Ground state of 17 particles with the Yukawa repulsion exp(−2r)/r on a ring torus

17 identical classical particles lie on the torus (ρ − 1.5)² + z² = 1 (ρ is the distance from the z axis). Each of the 136 pairs adds v = exp(−2r)/r, with r the straight-line distance. Enclose the lowest energy E₀ over all configurations.

Bounds are rounded outwards (lower ones down, upper ones up). Gaps come from the printed bounds.

The tangent in r² at r = 3.64 gives v ≥ 0.00097319 − 5.9161×10⁻⁵r² (rounded outwards). All points lie in a ball of squared radius 6.25, so Σ_pairs r² ≤ 1806.25, and E₀ ≥ 0.025. A regular 17-gon at ρ = 2.5 has the distances 0.919, 1.806, 2.632, 3.368, 3.99, 4.476, 4.809, 4.979. Unrounded, they give v = 0.1733, 0.01494, 0.001965, 0.0003522, 8.576×10⁻⁵, 2.894×10⁻⁵, 1.383×10⁻⁵, 9.516×10⁻⁶, so E₀ ≤ 3.25.

The best of 600 numerical descents (point group C2), with its particles grouped by place on the meridian, and with distances and energies from the unrounded positions:
particles | ρ | z | azimuths φ (°) | nearest r | Σv within
4 | 1.36 to 1.55 | 0.99 to 1 | 43 128 208 309 | 1.63 to 1.69 | 0.0394
9 | 2.39 to 2.5 | −0.45 to 0.45 | 0 41 84 126 169 210 247 285 323 | 1.63 to 1.73 | 0.1476
4 | 1.36 to 1.55 | −1 to −0.99 | 2 82 167 261 | 1.63 to 1.69 | 0.0394
Pairs between rows add 0.2209 (1 with 2), 0.0414 (1 with 3), 0.2209 (2 with 3). The total, verified and rounded up, gives E₀ ≤ 0.710.

Let K(x, x′) = Σ_m K_m(s, s′) cos m(φ − φ′), s being the place on the meridian. If each K_m is a positive semidefinite form in a few functions of s, then Σ_ij K, with i = j included, is a sum of squares. Subtracting it and sharing the one-body terms among the pairs gives E₀ ≥ 136 min [v − 2K(x, x′) + W(x) + W(x′)] with W = −K(x, x)/16. With functions adapted to the trial configuration above, a semidefinite program picks K at sampled positions, and the minimum is then bounded rigorously on small cells that cover all positions. Its dual, the relaxed optimum, is a pair distribution that no configuration need have. The table gives its (uncertified) particle count and mean z in zones cut midway between the rows above. Gaps are relative to 17a|v′(a)| = 1.57, with a = 1.67 the median nearest distance.
functions for m = 0, 1, … | relaxed optimum | lower bound | gap | seconds
4 2 1 | 0.07 at 0.87, 16.87 at ≈0, 0.06 at −0.85 | 0.162 | 35% | 3.9
6 3 2 1 1 | 5.45 at 0.91, 5.64 at 0.05, 5.91 at −0.9 | 0.470 | 15% | 3.8
8 5 4 3 2 2 1 | 4.13 at 0.91, 8.66 at ≈0, 4.21 at −0.9 | 0.663 | 3.0% | 5.5
10 8 7 5 5 4 3 2 1 1 | 3.99 at 0.96, 9.12 at ≈0, 3.89 at −0.97 | 0.694 | 1.0% | 5.6
12 11 11 9 8 7 6 5 4 3 2 2 1 | 4.09 at 0.98, 8.85 at ≈0, 4.06 at −0.98 | 0.698 | 0.76% | 14

Of the best kernel's gap of 0.012 (with shares from unrounded values), 40% is the trial's Σ_ij K, led by m = 1 (16%), m = 2 (9%), m = 3 (4%) and m = 5 (4%). Passing from sampled positions to whole cells loses 10%, and the rest is pairs above the minimum.

In all, 0.698 ≤ E₀ ≤ 0.710, a gap of 0.76% against the tangent's 44%.